Positive operators on three qubits: is AB + BA ≥ 0?

X, Y, Z are Pauli matrices, and a string is a product of them. Show that A and B are nonnegative, and decide whether AB + BA ≥ 0, as it would be for numbers.
  (a) A = 3 + Z₁Z₂ − 2X₂X₃ + X₂Z₃; B = 6 + 4Y₁Y₂ − X₂X₃
  (b) A = 5 + 2Z₁Z₂ + 4X₂X₃ + X₂Z₃; B = 3 − 2Y₁Y₂ + X₂X₃
  (c) A = 6 − Z₁Z₂ + 3X₂X₃ − 4X₂Z₃; B = 5 − 2Y₁Y₂ − 4X₂X₃
  (d) A = 5 − 3Z₁Z₂ − 2X₂X₃ + X₂Z₃; B = 2 − Y₁Y₂ + X₂X₃

Bounds are rounded outwards (lower ones down, upper ones up).

(a) A sum Σ aP of mutually anticommuting strings squares to Σ a², so it is at least −√(Σ a²). Splitting the terms into such groups,
  Z₁Z₂ − 2X₂X₃ + X₂Z₃ ≥ −√(1 + 4 + 1) = −√6
and A ≥ 3 − √6 ≥ 0.55. Likewise
  4Y₁Y₂ − X₂X₃ ≥ −√(16 + 1) = −√17
and B ≥ 6 − √17 ≥ 1.87. If A and B commuted, that would settle it. But AB − BA = −2iZ₁Y₂X₃ − 16iY₁Z₂X₃ + 8iY₁Z₂Z₃ − 2iY₃.

Anticommuting pairs drop out of the symmetric product: AB + BA = 40 − 8X₁X₂ + 12Z₁Z₂ − 30X₂X₃ + 12X₂Z₃ + 24Y₁Y₂. The question is whether M = AB + BA = 40 + 2H is nonnegative, where H = −4X₁X₂ + 6Z₁Z₂ − 15X₂X₃ + 6X₂Z₃ + 12Y₁Y₂.

Take these blocks side by side (unnormalized, with Z = 1 on ↑):
  3|↑↑⟩ + 2|↑↓⟩ + 2|↓↑⟩ + 3|↓↓⟩ on sites 1 and 2, with ⟨X₂⟩ = 12/13, ⟨X₁X₂⟩ = 1, ⟨Y₁Y₂⟩ = −5/13, ⟨Z₁Z₂⟩ = 5/13
  2|↑⟩ + 3|↓⟩ on site 3, with ⟨X₃⟩ = 12/13, ⟨Z₃⟩ = −5/13
A term's mean is the product of its parts' means in the blocks. This gives ⟨H⟩ = −4 + 6·(5/13) − 15·(12/13)·(12/13) + 6·(12/13)·(−5/13) + 12·(−5/13) = −3586/169 ≤ −21.2189. Then ⟨M⟩ = 40 + 2·(−3586/169) = −412/169 ≤ −2.4378, so the inequality is false. M's least eigenvalue (uncertified) is about −2.467.

(b) Grouping the terms,
  2Z₁Z₂ + 4X₂X₃ + X₂Z₃ ≥ −√(4 + 16 + 1) = −√21
and A ≥ 5 − √21 ≥ 0.41. Likewise
  −2Y₁Y₂ + X₂X₃ ≥ −√(4 + 1) = −√5
and B ≥ 3 − √5 ≥ 0.76. But AB − BA = 4iZ₁Y₂X₃ − 16iY₁Z₂X₃ − 4iY₁Z₂Z₃ + 2iY₃.

Now AB + BA = 38 + 8X₁X₂ + 12Z₁Z₂ + 34X₂X₃ + 6X₂Z₃ − 20Y₁Y₂. The question is whether M = AB + BA = 38 + 2H is nonnegative, where H = 4X₁X₂ + 6Z₁Z₂ + 17X₂X₃ + 3X₂Z₃ − 10Y₁Y₂.

Take the state:
  5|↑↑↑⟩ − |↑↑↓⟩ − 4|↑↓↓⟩ + 4|↓↑↓⟩ − 5|↓↓↑⟩ + |↓↓↓⟩ on sites 1, 2 and 3, with ⟨X₁X₂⟩ = −1, ⟨Y₁Y₂⟩ = ⟨Z₁Z₂⟩ = 5/21, ⟨X₂X₃⟩ = −20/21, ⟨X₂Z₃⟩ = −4/21
This gives ⟨H⟩ = 4·(−1) + 6·(5/21) + 17·(−20/21) + 3·(−4/21) − 10·(5/21) = −152/7 ≤ −21.7142. Then ⟨M⟩ = 38 + 2·(−152/7) = −38/7 ≤ −5.4285, so the inequality is false. M's least eigenvalue is about −5.440.

(c) Grouping the terms,
  −Z₁Z₂ + 3X₂X₃ − 4X₂Z₃ ≥ −√(1 + 9 + 16) = −√26
and A ≥ 6 − √26 ≥ 0.90. Likewise
  −2Y₁Y₂ − 4X₂X₃ ≥ −√(4 + 16) = −2√5
and B ≥ 5 − 2√5 ≥ 0.52. But AB − BA = 8iZ₁Y₂X₃ − 12iY₁Z₂X₃ + 16iY₁Z₂Z₃ + 32iY₃.

Now AB + BA = 36 − 4X₁X₂ − 10Z₁Z₂ − 18X₂X₃ − 40X₂Z₃ − 24Y₁Y₂. The question is whether M = AB + BA = 36 + 2H is nonnegative, where H = −2X₁X₂ − 5Z₁Z₂ − 9X₂X₃ − 20X₂Z₃ − 12Y₁Y₂.

Take the state:
  2|↑↑↑⟩ + |↑↑↓⟩ + |↑↓↑⟩ − |↓↑↑⟩ − 2|↓↓↑⟩ − |↓↓↓⟩ on sites 1, 2 and 3, with ⟨X₁X₂⟩ = −1, ⟨Y₁Y₂⟩ = ⟨Z₁Z₂⟩ = ⟨X₂Z₃⟩ = 2/3, ⟨X₂X₃⟩ = 1/3
This gives ⟨H⟩ = −2·(−1) − 5·(2/3) − 9·(1/3) − 20·(2/3) − 12·(2/3) = −77/3 ≤ −25.6666. Then ⟨M⟩ = 36 + 2·(−77/3) = −46/3 ≤ −15.3333, so the inequality is false. M's least eigenvalue is about −15.498.

(d) Grouping the terms,
  −3Z₁Z₂ − 2X₂X₃ + X₂Z₃ ≥ −√(9 + 4 + 1) = −√14
and A ≥ 5 − √14 ≥ 1.25. Likewise
  −Y₁Y₂ + X₂X₃ ≥ −√(1 + 1) = −√2
and B ≥ 2 − √2 ≥ 0.58. But AB − BA = −6iZ₁Y₂X₃ + 4iY₁Z₂X₃ − 2iY₁Z₂Z₃ + 2iY₃.

Now AB + BA = 16 − 6X₁X₂ − 12Z₁Z₂ + 2X₂X₃ + 4X₂Z₃ − 10Y₁Y₂. The question is whether M = AB + BA = 16 + 2H is nonnegative, where H = −3X₁X₂ − 6Z₁Z₂ + X₂X₃ + 2X₂Z₃ − 5Y₁Y₂.

Take these blocks side by side:
  7|↑↑⟩ + |↑↓⟩ − |↓↑⟩ − 7|↓↓⟩ on sites 1 and 2, with ⟨X₂⟩ = 7/25, ⟨X₁X₂⟩ = −1, ⟨Y₁Y₂⟩ = ⟨Z₁Z₂⟩ = 24/25
  |↑⟩ − 4|↓⟩ on site 3, with ⟨X₃⟩ = −8/17, ⟨Z₃⟩ = −15/17
This gives ⟨H⟩ = −3·(−1) − 6·(24/25) + (7/25)·(−8/17) + 2·(7/25)·(−15/17) − 5·(24/25) = −3479/425 ≤ −8.1858. Then ⟨M⟩ = 16 + 2·(−3479/425) = −158/425 ≤ −0.3717, so the inequality is false. M's least eigenvalue is about −0.450.